Stability against breakup of charges (−3, +4, +1, −2) of masses (2, 1, 1, 1)

Four point charges move in continuous three-dimensional space, with H = Σ pᵢ²/2mᵢ + Σᵢ<ⱼ qᵢqⱼ/rᵢⱼ and ħ = 1. Particles 1 to 4 have charges −3, +4, +1, −2 and masses 2, 1, 1, 1. E is the bottom of the spectrum, at zero total momentum. Labels such as 12 name groups of particles. Is there a bound state, and by how much?

All bounds are rounded outwards (lower ones down, upper ones up). Percentages come from the printed numbers and, except the first trial function's, are rounded down.

By the HVZ theorem the continuum starts at the lowest breakup into two fragments. A trial energy proves binding only against lower bounds on those. A fragment with no attraction counts as 0, and a pair with attraction −g/r and ν = 1/mᵢ + 1/mⱼ has −g²/(2ν). Triples are bounded below by a verified local energy (Barta) or by their pairs. Upper bounds come from Gaussians or from their own breakups. Rounded outwards:
12: g = 12, ν = 1.5, energy −48
13: g = 3, ν = 1.5, energy −3
24: g = 8, ν = 2, energy −16
34: g = 2, ν = 2, energy −1
123: [−48.109, −48.000], not shown to be below its pair 12
124: [−49.881, −49.750], at least 3.6% below its pair 12
134: [−3.009, −3.000], not shown to be below its pair 13
234: [−16.033, −16.000], not shown to be below its pair 24

The breakups are:
fragments | their charges | energy
124 + 3 | −1, +1 | [−49.881, −49.750]
12 + 34 | +1, −1 | −49
123 + 4 | +2, −2 | [−48.109, −48.000]
13 + 24 | −2, +2 | −19
234 + 1 | +3, −3 | [−16.033, −16.000]
134 + 2 | −4, +4 | [−3.009, −3.000]
14 + 23 | −5, +5 | 0
The lowest is 124 + 3. If the lowest breakup has oppositely charged fragments, their 1/r tail binds them. Here every breakup is of that type. So the system is bound whatever a trial function gives.

A first trial function is exp(−Σ aᵢⱼrᵢⱼ²), with a₁₂ = 18, a₁₃ = 0.075, a₂₄ = 0.25, a₃₄ = 0.18 and the rest zero. Its kinetic energy is (3/2)Σaν ≈ (3/2)(18 × 1.5 + 0.075 × 1.5 + 0.25 × 2 + 0.18 × 2) ≈ 42.0. Each ⟨1/r⟩ is √(8/(πΩ)), where Ω is the pair's resistance in a network of conductances aᵢⱼ: Ω₁₂ = 0.05542, Ω₁₃ = 5.585, Ω₁₄ = 3.339, Ω₂₃ = 5.576, Ω₂₄ = 3.303, Ω₃₄ = 4.210. The potential energy is −12 × 6.779 − 3 × 0.6752 + 6 × 0.8733 + 4 × 0.6758 − 8 × 0.8780 − 2 × 0.7777 ≈ −84.0. The total, about −42.0, is 16% short of −49.881.

Sums of such Gaussians, with every aᵢⱼ locally optimized as a random search adds terms, under a growing cap on their widths, give in ball arithmetic the upper bounds U. Margins are relative, and rounded down.
Gaussians | U | margin below −49.881 | below −49.750 (no proof) | seconds
1 | −42.2 | −15.4% | −15.2% | 0.03
3 | −49.2 | −1.37% | −1.11% | 0.1
8 | −49.8 | −0.163% | 0.100% | 0.4
20 | −50.100 | 0.439% | 0.703% | 1.2
60 | −50.155 | 0.549% | 0.814% | 3.6
200 | −50.161 | 0.561% | 0.826% | 14

U first passes −49.881 with 20 Gaussians. The system is bound, by at least 0.280. A separate splitting of H into triples gives E ≥ −50.56, so the binding energy is at most 0.810.

In the last trial state (⟨1/r⟩ is rounded so as to raise the energy, and ⟨r⟩ is uncertified):
pairs | qᵢqⱼ | ⟨1/r⟩ | ⟨r⟩ | ⟨r⟩ of the pair alone
12 | −12 | 7.9286 | 0.190 | 0.188
13 | −3 | 0.68105 | 2.02 | 0.750
14 | +6 | 1.6098 | 0.910 | –
23 | +4 | 0.67575 | 2.02 | –
24 | −8 | 1.7412 | 0.903 | 0.375
34 | −2 | 0.78398 | 1.94 | 1.50